Quantum free energy of scalar vibrations on the stacked square–octagon lattice at T = 1/4

The infinite stacked square–octagon lattice has sites A, B, C and D in each cell (r₁,r₂,r₃). The bonds are A–A(0,0,1), A–B, A–C, A–D(0,−1,0), B–B(0,0,1), B–C(−1,0,0), B–D, C–C(0,0,1), C–D, D–D(0,0,1) and their translates, where a bare letter means cell 0. Each site has one displacement u, with mass 4 on A and 1 on B, C, D. Bonds have energy ½κ(u − u′)², with κ = 1 on every bond. With ħ and Boltzmann's constant 1, bound W, the excess of the quantum over the classical free energy per mode.

Bounds are rounded outwards (lower ones down, upper ones up), and the gaps between them come from the printed numbers.

W is the mean of g = T ln(sinh y/y), y = 2√x, over the eigenvalues x = ω² of D, the matrix of force constants with each row divided by the mass of its site. As a sum of T ln(1 + x/ν²) over Matsubara frequencies ν, g(x) has derivatives of alternating sign. The absolute entries of D map the site weights (1, 2, 2, 2) to (13/4, 19, 19, 19), at most 19/2 times as much, so x ≤ 19/2.

Site A has two springs to mass 4 and three springs to mass 1, so Dᵢᵢ = 5/4 and (D²)ᵢᵢ = (5/4)² + 2×1/16 + 3×1/4 = 39/16.
Each of the three sites B, C and D has one spring to mass 4 and four springs to mass 1, so Dᵢᵢ = 5 and (D²)ᵢᵢ = 5² + 1/4 + 4×1 = 117/4.

For k = 0, 1, …, the moments mₖ = ⟨xᵏ⟩ begin 1, 65/16, 1443/64, 36575/256, 998931/1024, 28705475/4096. The means of (19/2 − x)xᵏ begin 87/16, 1027/64, 18259/256, 390919/1024, 9253903/4096.

A Gauss, Radau or Lobatto rule replaces the spectrum by a few weighted nodes with the same moments up to order K, fixing none, one or both ends of x's range as nodes. The others are the roots of a polynomial that is orthogonal under the weight which vanishes at those ends. The rule integrates a Hermite interpolant of g, whose remainder has one sign, so rules with a node at 0 give lower bounds and the others upper bounds.
K = 1: Lobatto gives (87/152) g(0) + (65/152) g(19/2), so W ≥ 0.390.
   Gauss gives g(65/16), so W ≤ 0.486.
K = 2: Radau gives (119/444) g(0) + (325/444) g(111/20), so W ≥ 0.451.
   Radau gives 0.8303 g(1027/348) + 0.1697 g(19/2) ≈ 0.313 + 0.155, so W ≤ 0.468.
K = 3: Lobatto gives 0.1923 g(0) + 0.714168 g(4.44474) + 0.093495 g(19/2) ≈ 0 + 0.37211 + 0.08537, so W ≥ 0.4574.
   Gauss, from the roots of 12376x² − 105010x + 147563, gives 0.5365 g(1.778) + 0.4635 g(6.707) ≈ 0.1325 + 0.3293, so W ≤ 0.4618.
K = 4: Radau, from the roots of 590252x² − 6076395x + 12965851, gives 0.1225 g(0) + 0.54542 g(3.0194) + 0.33204 g(7.2752) ≈ 0 + 0.20937 + 0.25036, so W ≥ 0.4597.
   Radau, from the roots of 2135216x² − 15257960x + 17020683, gives 0.430076 g(1.3833) + 0.520866 g(5.7625) + 0.0490583 g(19/2) ≈ 0.08544 + 0.33062 + 0.04480, so W ≤ 0.4609.

Gaps are relative to the last row's midpoint, W ≈ 0.460, and K = 9 is skipped.
K | W ≥ | W ≤ | gap/W
5 | 0.46018 | 0.46053 | 0.076%
6 | 0.460373 | 0.460468 | 0.021%
7 | 0.460405 | 0.460437 | 0.0070%
8 | 0.4604197 | 0.4604294 | 0.0021%
10 | 0.4604243 | 0.4604255 | 0.00026%
11 | 0.46042472 | 0.46042508 | 7.8×10⁻⁵%
These rules and 16 exact moments took 0.2 s. The Wigner–Kirkwood series begins 65/96 − 481/960 + 1045/1296 − 332977/201600 ≈ −0.6693, with growing terms from the second on. At K = 8, knowing only x ≤ 19 gives W ≤ 0.4604328, and having no ceiling W ≤ 0.4604363, which multiply the gap by 1.4 and 1.7.

The derivatives of √x and ln x alternate too, so the K = 11 rules put the zero-point energy per mode at 0.9470 ≤ ⟨ω⟩/2 ≤ 0.9490. For the classical free energy T⟨ln(ω/T)⟩ they give only the upper bound 0.4863, since the lower rule has a node at ω = 0.